A one-dimensional mixture of three Bose gases with contact repulsion

Spinless particles fill an infinite line, with ħ = 1, total density 1 and pair potentials λc δ(x − x′). We bound the ground-state energy per particle, E, at λ = 0.05, 0.2, 1 and 10.

Species | Density | Mass | c with A | c with B | c with C
A (boson) | 0.3 | 1 | 3 | 3 | 2
B (boson) | 0.3 | 0.5 | 3 | 8 | 4
C (boson) | 0.4 | 2 | 2 | 4 | 2

Bounds on E and e(γ) are rounded outwards (lower ones down, upper ones up). Gaps come from the printed numbers.

A Lieb–Liniger gas of density n, inverse mass μ and coupling g has the energy density μn³e(γ)/2, with γ = g/(μn). Here e rises from γ at weak coupling to π²/3, and is enclosed from its integral equation, at the unrounded γ. The lowest state of any symmetry is bosonic, so this is a lower bound for any set of species that share μ and g. Split H into such pieces, where the μ's of those that hold a species add to at most its 1/mass, and the g's of those that hold a pair to at most its λc. The pieces' energies add to a lower bound.

λ | Piece | n | μ | g | γ | e(γ) ≥ | Energy
0.05 | ABC | 1 | 0.5 | 0.1 | 0.200 | 0.1646 | 0.04115
0.05 | AB | 0.6 | 0.45 | 0.05 | 0.185 | 0.1535 | 0.00746
0.05 | B | 0.3 | 1.05 | 0.25 | 0.794 | 0.5337 | 0.00757
So E ≥ 0.0561. Unused coupling: BC 0.1.
0.2 | ABC | 1 | 0.5 | 0.4 | 0.800 | 0.5371 | 0.1343
0.2 | AB | 0.6 | 0.5 | 0.2 | 0.667 | 0.4640 | 0.0251
0.2 | B | 0.3 | 1 | 1 | 3.33 | 1.435 | 0.0194
So E ≥ 0.178. Unused coupling: BC 0.4.
1 | ABC | 1 | 0.5 | 2 | 4.00 | 1.584 | 0.3960
1 | AB | 0.6 | 0.5 | 1 | 3.33 | 1.435 | 0.0775
1 | B | 0.3 | 1 | 5 | 16.7 | 2.630 | 0.0355
So E ≥ 0.509. Unused coupling: BC 2.
10 | ABC | 1 | 0.5 | 20 | 40.0 | 2.984 | 0.746
10 | AB | 0.6 | 0.5 | 10 | 33.3 | 2.929 | 0.158
10 | B | 0.3 | 1 | 50 | 167 | 3.212 | 0.043
So E ≥ 0.94. Unused coupling: BC 20.

From above, a group of species shares one Lieb–Liniger wavefunction, with μ averaged over its particles and g over its pairs. Groups that overlap are independent, and add the mean field λc n n′ for each two of their species. Separate domains divide the line; n is then the density inside one, and its energy is weighted by its share.

λ | Group | Domain (share) | n | μ | g | γ | e(γ) ≤ | Energy
0.05 | A | 1 (0.69) | 10/23 | 1 | 0.15 | 0.345 | 0.2667 | 0.00756
0.05 | B | 1 (0.69) | 10/23 | 2 | 0.4 | 0.460 | 0.3412 | 0.01935
0.05 | C | 2 (0.31) | 40/31 | 0.5 | 0.1 | 0.155 | 0.1307 | 0.02176
Mean field adds 0.01957, so E ≤ 0.0683.
0.2 | AB | 1 (0.69) | 20/23 | 1.5 | 0.85 | 0.652 | 0.4556 | 0.1550
0.2 | C | 2 (0.31) | 40/31 | 0.5 | 0.4 | 0.620 | 0.4375 | 0.0728
So E ≤ 0.228.
1 | AB | 1 (0.69) | 20/23 | 1.5 | 4.25 | 3.26 | 1.4178 | 0.4824
1 | C | 2 (0.31) | 40/31 | 0.5 | 2 | 3.10 | 1.3781 | 0.2294
So E ≤ 0.712.
10 | A | 1 (0.3) | 1 | 1 | 30 | 30.0 | 2.894 | 0.434
10 | B | 2 (0.38) | 15/19 | 2 | 80 | 50.7 | 3.046 | 0.570
10 | C | 3 (0.32) | 1.25 | 0.5 | 20 | 32.0 | 2.916 | 0.456
So E ≤ 1.46.

Method | λ = 0.05 | λ = 0.2 | λ = 1 | λ = 10
E ≥, pieces of one species (0.02 s per λ) | 0.0233 | 0.065 | 0.135 | 0.17
E ≥, pieces of up to two species (0.06 s) | 0.0454 | 0.140 | 0.370 | 0.61
E ≥, pieces of up to three species (0.06 s) | 0.0561 | 0.178 | 0.509 | 0.94
E ≤, all independent | 0.0729 | 0.264 | 1.126 | 10.08
E ≤, one group | 0.0696 | 0.234 | 0.743 | 1.60
E ≤, all apart | 0.0770 | 0.252 | 0.749 | 1.46
E ≤, best grouping | 0.0683 | 0.228 | 0.712 | 1.46
best gap/upper bound | 18% | 22% | 29% | 36%